13 repelling beads joined by 18 springs

Classical beads a to m move in three dimensions. Each of the springs ab, ag, bc, bl, bm, cd, cj, de, dj, ef, ek, em, fg, gh, hi, ij, ik, il has the energy r²/2, and each of the 78 pairs of beads adds 1/r, r being their distance. Springs can cross. Enclose the lowest energy E₀.

Bounds are rounded outwards (lower ones down, upper ones up), the best c down, and energies in other dimensions up. Unless stated otherwise, gaps come from the printed bounds.

For any w > 0, 1/r ≥ m(w) − wr²/2 with m = (3/2)w^(1/3), and equality at w = 1/r³. Giving each pair a weight w leaves Σ m(w) plus a quadratic form in the positions, with the matrix Ω = L − L(w), where L is the springs' graph Laplacian and L(w) that of the weights. So Ω ⪰ 0 proves E₀ ≥ Σ m(w).

Equal weights. The degrees are 2, 4, 3, 3, 4, 2, 3, 2, 4, 3, 2, 2, 2, and det(λ − L) = λ(λ − 2)²(λ³ − 10λ² + 29λ − 22)²(λ⁴ − 12λ³ + 46λ² − 62λ + 26). Its lowest nonzero root, 0.8115, must cover the eigenvalue 13w of L(w), so w = 0.06242 (rounded down) and E₀ ≥ 46.41.

Paths. There are 18, 33, 24, 3 pairs at graph distances D = 1, 2, 3, 4. Try w = c/D³. By Cauchy–Schwarz a pair's r² is at most D times the sum of r² along a shortest path, so it loads each spring there by c/D², shared equally among such paths. The loads, divided by c, are
ab ef hi: 1 + 4/4 + 6/9 + 1/16 = 2.7292
bc de ij: 1 + 5/4 + 4/9 = 2.6944
bl bm ek em ik il: 1 + 4/4 + (7/2)/9 + 1/16 = 2.4514
ag fg gh: 1 + 3/4 + 4/9 + 1/16 = 2.2569
cd cj dj: 1 + 2/4 + 3/9 = 1.8333
Loads up to 1 keep Ω ⪰ 0, so c ≈ 0.3664. The unrounded c gives m ≈ 1.0734, 0.5367, 0.3578, 0.2683 and E₀ ≥ 46.42. Testing Ω directly allows c = 0.4936, for 51.27.

Free weights. E is convex in the Gram matrix of the beads, so its minimum in 12 dimensions is easy to find, and its unrounded distances give the best w, here rounded down.
pairs | D | r | w | m | r in 3D
ab ef hi | 1 | 1.542 | 0.272 | 0.97188 | 1.54
ag fg gh | 1 | 1.397 | 0.366 | 1.07296 | 1.40
bc de ij | 1 | 1.545 | 0.271 | 0.97069 | 1.55
bl bm ek em ik il | 1 | 1.423 | 0.346 | 1.05305 | 1.42
cd cj dj | 1 | 1.185 | 0.6 | 1.26515 | 1.18
ac df hj | 2 | 2.923 | 0.04 | 0.51299 | 3.04
af ah fh | 2 | 2.233 | 0.0897 | 0.67146 | 2.24
al am fk fm hk hl | 2 | 2.193 | 0.0947 | 0.68371 | 2.12
bd bj ce ci di ej | 2 | 2.228 | 0.0904 | 0.67321 | 2.24
be bi ei | 2 | 2.175 | 0.0972 | 0.68968 | 2.19
bg eg gi | 2 | 2.429 | 0.0697 | 0.61731 | 2.43
cl cm dk dm jk jl | 2 | 2.010 | 0.123 | 0.74598 | 1.94
kl km lm | 2 | 2.554 | 0.06 | 0.58723 | 2.66
ad aj cf ch dh fj | 3 | 3.345 | 0.0267 | 0.44833 | 3.45
ae ai bf bh eh fi | 3 | 2.690 | 0.0513 | 0.55735 | 2.70
bk el im | 3 | 2.753 | 0.0479 | 0.54476 | 2.80
cg dg gj | 3 | 3.450 | 0.0243 | 0.43447 | 3.58
ck dl jm | 3 | 2.658 | 0.0532 | 0.56415 | 2.63
gk gl gm | 3 | 2.670 | 0.0525 | 0.56167 | 2.60
ak fl hm | 4 | 3.243 | 0.0293 | 0.46243 | 3.23
Ω has the diagonal 0.768, 2.17, 0.931, 0.931, 2.17, 0.768, 1.463, 0.768, 2.17, 0.931, 0.57, 0.57, 0.57, and exact elimination finds only the positive pivots 0.768, 1.48, 0.606, 0.722, 1.52, 0.402, 0.280, 0.1, 0.07, 0.002, 0.003, 0.002. So E₀ ≥ 54.750. Weights of 14 digits (0.02 s) give 54.773, and with the best of 150 descents in 3D,
54.773 ≤ E₀ ≤ 54.798.

Relative to the upper bound, the gap is 15% with equal weights, 15% with paths, 6.4% with the best c and 0.046% with free weights. The relaxed optimum spans 4 dimensions (numerically), with Σx² = 16.0, 8.82, 8.82, 1.35 along its principal axes. The trial has Σx² = 17.2, 9.15, 9.15. Of the gap, from unrounded values, 8.0% is the quadratic form Ω, and the tangents lose 92.0%, led by the rows of cl (22.9%), al (19.3%) and kl (13.0%). The best energies found in 1D (80.210) and in 2D (58.829) obey the same bound.